Two-electron density-matrix bounds for triplet ozone (O₃) with O–O at 2.2 Å, (12e, 9o)

The model geometry, chosen for the triplet, is C2v, with these bond lengths in Å: O1–O2, O2–O3 1.27. Angle: O1–O2–O3 131°. From there O1–O2 and O2–O3 are set to 2.2 Å, the pieces moving rigidly. H is the Coulomb Hamiltonian of 12 electrons in the 9 natural orbitals of a ³B₂ CASSCF/def2-SVP solution, with 6 inner orbitals (4 a₁, 2 b₂) kept full. This finite model is defined by its integrals in double precision, and its lower bounds say nothing about the continuum.

Orbitals (C2v labels; main atomic weights):
1 (a₁), 2 (b₂): nonbonding; O1/O3 2p 100%
3 (b₁): O2 2pπ
4 (b₂): σ(O–O); O1/O3 2p 50%, O2 2p 50%
5 (a₁): σ(O–O); O2 2p 50%, O1/O3 2p 49%
6 (b₁), 7 (a₂): nonbonding π; O1/O3 2p 100%
8 (a₁): σ*(O–O); O1/O3 2p 50%, O2 2p 49%
9 (b₂): σ*(O–O); O1/O3 2p 50%, O2 2p 50%

The determinant Φ with occupations |222221100⟩ and unpaired spins up lies at −223.7165 hartree. E is H's lowest triplet eigenvalue, in millihartree (mEh) from there, and −E will be called the correlation energy. How closely does each positivity condition bound E, and what does it forbid?

Energy bounds are rounded outwards (lower ones down, upper ones up). The gaps and percentages that follow come from the printed numbers, and are rounded down where marked ≥.

⟨H⟩ is linear in the one- and two-electron density matrices (the moments), so its minimum under conditions that every state obeys is a lower bound, here certified in interval arithmetic. The minimizing moments are called the optimum. With annihilators a, occupations n = a†a and their total N, ⟨B†B⟩ ≥ 0 for any linear combination B of monomials aa (D), a†a† (Q) or a†a (G). For aaa (T1) or a†aa (T2), the three-electron terms cancel in ⟨B†B + BB†⟩ ≥ 0. With S_z = S = 1, the sum rules are ⟨X(N↑ − 7)⟩ = ⟨X(N↓ − 5)⟩ = ⟨XS₊⟩ = 0 for X = 1 or a†a. They fix 21 ↑↑, 35 ↑↓ and 10 ↓↓ electron pairs, and 1, 8 and 6 hole pairs. The 1,271 distinct moments fill blocks of these sizes.
operators | A₁ | A₂ | B₁ | B₂
D, Q, ΔS_z = 0 | 23 | 18 | 18 | 22
D, Q, ΔS_z = ±1 | 7 | 9 | 9 | 11
G, ΔS_z = 0 | 46 | 36 | 36 | 44
G, ΔS_z = ±1 | 23 | 18 | 18 | 22
T1, ΔS_z = ±1/2 | 81 | 83 | 79 | 81
T1, ΔS_z = ±3/2 | 19 | 25 | 21 | 19
T2, ΔS_z = ±1/2 | 270 | 258 | 255 | 270
T2, ΔS_z = ±3/2 | 81 | 83 | 79 | 81

H couples Φ by V = 316 mEh to a function with occupations |222111111⟩ that lies Δ = 550 above it, so those two alone reach about Δ/2 − √(V² + Δ²/4) = −144. Full CI (861 ³B₂ functions) gives a state Ψ with the leading weights |222221100⟩ 0.272, |222111111⟩ 0.155, |222211110⟩ 0.133, |222201120⟩ 0.123, |222121101⟩ 0.083, |222021102⟩ 0.070 and occupations 1.997, 1.997, 1.995, 1.362, 1.202, 1.002, 1.002, 0.802, 0.640. With such a weight, Φ may lie well above the Hartree–Fock determinant, which would make relative gaps look smaller. Another triplet lies only about 6.4 mEh higher, so an optimum may resemble a mixture of states more than Ψ. Ψ proves E ≤ −429.93 and is numerically exact, so a lower bound's gap to that is its own slack. Among cheaper upper bounds, CISD (114 functions) gives −342, CISDT (402 functions) gives −398 and CISDTQ (726 functions) gives −429.81, with excitations counted by orbital occupations.

In the ladder, Pauli caps each spin orbital at one electron. An eigenvalue is the least value of a condition's mean square over B with coefficients of norm 1, and the last column has those below −10⁻⁵ of the next two conditions, at each optimum.
conditions | E ≥ | gap | gap over −E | seconds | eigenvalues
D | −13449 | 13019.07 | 3028% | 1.1 | Q −5.0, G −31
D+Pauli | −12328 | 11898.07 | 2767% | 1.1 | Q −1.0, G −9.3
DQ | −2286 | 1856.07 | 432% | 1.1 | G −1.8, T1 −0.49
DG | −614.6 | 184.67 | 43% | 1.2 | Q −0.30, T1 −0.21
DQG | −451.0 | 21.07 | 4.9% | 1.4 | T1 −0.088, T2 −0.13
DQG+T1 | −447.26 | 17.33 | 4.0% | 2.7 | T2 −0.11
DQG+T2 | −434.45 | 4.52 | 1.1% | 18 | T1 −0.0057
DQG+T1+T2 | −434.41 | 4.48 | 1.0% | 19 | –

D alone lets orbital 5 [σ(O–O)] hold 3.03 electrons, and Pauli closes 8.6% of the D gap.

The D+Pauli optimum violates Q, for example on orbital 7 [nonbonding π]. For B = a†₇↑a†₇↓, B†B = (1−n₇↑)(1−n₇↓) = 1 − n₇↑ − n₇↓ + n₇↑n₇↓ has the mean 0.002 in Ψ, but −1.000 in that optimum. In all, Q closes 84% of the D+Pauli gap. Imposing this inequality alone gains next to nothing.

The DQ optimum violates G, for example on orbitals 5 [σ(O–O)], 6 [nonbonding π] and 8 [σ*(O–O)]. Take B₁ = a†₅↓a₆↓ and B₂ = a†₈↓a₆↓.
rounded mean of | Ψ | DQ
B₁†B₁ = (1−n₅↓)n₆↓ = n₆↓ − n₅↓n₆↓ | 0.071 | −0.033
B₂†B₂ = n₆↓(1−n₈↓) = n₆↓ − n₆↓n₈↓ | 0.081 | −0.116
B₁†B₂ = −n₆↓a†₈↓a₅↓ | 0.005 | −0.404
The last column's −0.116 for B₂ is already impossible, and the cross term makes it worse. For B = B₁ + B₂, ⟨B†B⟩ = −0.033 − 0.116 − 2×0.404 = −0.957, against 0.162 in Ψ. In all, G closes 99% of the DQ gap. Imposing this 2×2 block alone gains next to nothing. All of G on these 3 orbitals gains next to nothing.

The DG optimum violates Q, for example on orbital 3 [O2 2pπ]. For B = a†₃↑a†₃↓, B†B = (1−n₃↑)(1−n₃↓) = 1 − n₃↑ − n₃↓ + n₃↑n₃↓ has the rounded mean 0.000 in Ψ, but −0.105 in that optimum. In all, Q closes 89% of the DG gap. Imposing this inequality alone gives E ≥ −605.2, or 5.7% of the gain from Q.

The DQG optimum violates T1, for example on orbitals 4 [σ(O–O)] and 8, 9 [σ*(O–O)]. For B = a₉↓a₈↓a₄↓ (braces are anticommutators), {B†, B} = n₄↓n₈↓n₉↓ + (1−n₄↓)(1−n₈↓)(1−n₉↓) = 1 − n₄↓ − n₈↓ − n₉↓ + n₄↓n₈↓ + n₄↓n₉↓ + n₈↓n₉↓ has the mean 0.054 in Ψ, but −0.024 in that optimum. In all, T1 closes 18% of the DQG gap. Imposing this inequality alone gains next to nothing. All of T1 on these 3 orbitals gains next to nothing.

The DQG optimum violates T2, for example on orbitals 4, 5 [σ(O–O)] and 8, 9 [σ*(O–O)]. Take B₁ = a†₄↑a₈↓a₄↓ and B₂ = a†₅↑a₉↓a₄↓.
rounded mean of | Ψ | DQG
{B₁†, B₁} = (1−n₄↑)n₄↓n₈↓ + n₄↑(1−n₄↓)(1−n₈↓) = n₄↑ − n₄↑n₄↓ − n₄↑n₈↓ + n₄↓n₈↓ | 0.134 | 0.044
{B₂†, B₂} = n₄↓(1−n₅↑)n₉↓ + (1−n₄↓)n₅↑(1−n₉↓) | 0.059 | 0.012
{B₁†, B₂} = −[n₄↓ + (1−n₄↓)]a†₅↑a†₈↓a₉↓a₄↑ = −a†₅↑a†₈↓a₉↓a₄↑ | −0.013 | −0.049
In the last column the cross term's size exceeds the Cauchy–Schwarz limit √(0.044×0.012) = 0.023. For B = B₁ + B₂, ⟨B†B + BB†⟩ = 0.044 + 0.012 − 2×0.049 = −0.042, against 0.167 in Ψ. In all, T2 closes 79% of the DQG gap. Imposing this 2×2 block alone gains next to nothing. All of T2 on these 4 orbitals gives E ≥ −449.90, or 6.6% of the gain from T2.

The DQG+T1 optimum violates T2, for example on orbitals 2 [nonbonding], 4, 5 [σ(O–O)] and 8, 9 [σ*(O–O)]. Take B₁ = a†₄↑a₉↓a₂↓, B₂ = a†₅↑a₈↓a₄↓ and B₃ = a†₄↑a₉↓a₄↓, with {B₁†, B₂} = 0.
rounded mean of | Ψ | DQG+T1
{B₁†, B₁} = n₂↓(1−n₄↑)n₉↓ + (1−n₂↓)n₄↑(1−n₉↓) = n₄↑ − n₂↓n₄↑ + n₂↓n₉↓ − n₄↑n₉↓ | 0.206 | 0.297
{B₂†, B₂} = n₄↓(1−n₅↑)n₈↓ + (1−n₄↓)n₅↑(1−n₈↓) | 0.304 | 0.163
{B₃†, B₃} = (1−n₄↑)n₄↓n₉↓ + n₄↑(1−n₄↓)(1−n₉↓) | 0.158 | 0.056
{B₁†, B₃} = [(1−n₄↑)n₉↓ − n₄↑(1−n₉↓)]a†₂↓a₄↓ = −(n₄↑ − n₉↓)a†₂↓a₄↓ | −0.003 | −0.071
{B₂†, B₃} = −[n₄↓ + (1−n₄↓)]a†₄↑a†₈↓a₉↓a₅↑ = −a†₄↑a†₈↓a₉↓a₅↑ | −0.144 | −0.091
For B = B₁ + 2B₂ + 4B₃, the last column gives ⟨B†B + BB†⟩ = 0.297 + 4×0.163 + 16×0.056 − 8×0.071 − 16×0.091 = −0.179, against 1.622 in Ψ. In all, T2 closes 74% of the DQG+T1 gap. Imposing this 3×3 block alone gains next to nothing. All of T2 on these 5 orbitals gives E ≥ −446.35, or 7.1% of the gain from T2.

The optima's moments, here and above, are uncertified. In this selection, n with no arrow counts both spins, and S is an orbital's spin.
rounded mean of | Ψ | DQG+T1+T2 | DQG+T1 | DQG | DQ
n₁ | 1.997 | 1.823 | 1.653 | 1.697 | 1.475
n₂ | 1.997 | 1.818 | 1.636 | 1.693 | 1.472
n₃ | 1.995 | 1.774 | 1.623 | 1.645 | 1.892
n₄ | 1.362 | 1.456 | 1.593 | 1.578 | 1.511
n₅ | 1.202 | 1.322 | 1.438 | 1.429 | 1.370
n₆ | 1.002 | 1.091 | 1.152 | 1.130 | 1.005
n₇ | 1.002 | 1.107 | 1.175 | 1.151 | 1.019
n₈ | 0.802 | 0.902 | 0.996 | 0.977 | 1.198
n₉ | 0.640 | 0.708 | 0.735 | 0.700 | 1.058
a†₈↑a†₈↓a₅↓a₅↑ | −0.309 | −0.218 | −0.147 | −0.130 | 0.019
a†₉↑a†₉↓a₄↓a₄↑ | −0.297 | −0.244 | −0.241 | −0.246 | 0.003
a†₈↑a†₈↓a₄↓a₄↑ | −0.033 | −0.047 | −0.030 | −0.017 | −0.004
S₆·S₇ | 0.248 | 0.176 | 0.127 | 0.131 | 0.010
S₅·S₈ | 0.081 | 0.057 | 0.039 | 0.034 | −0.020

So −434.41 ≤ E ≤ −429.93. CISD provably holds at least 342/451.0 ≥ 75.8% of the correlation energy by DQG, and 342/434.41 ≥ 78.7% by DQG+T1+T2.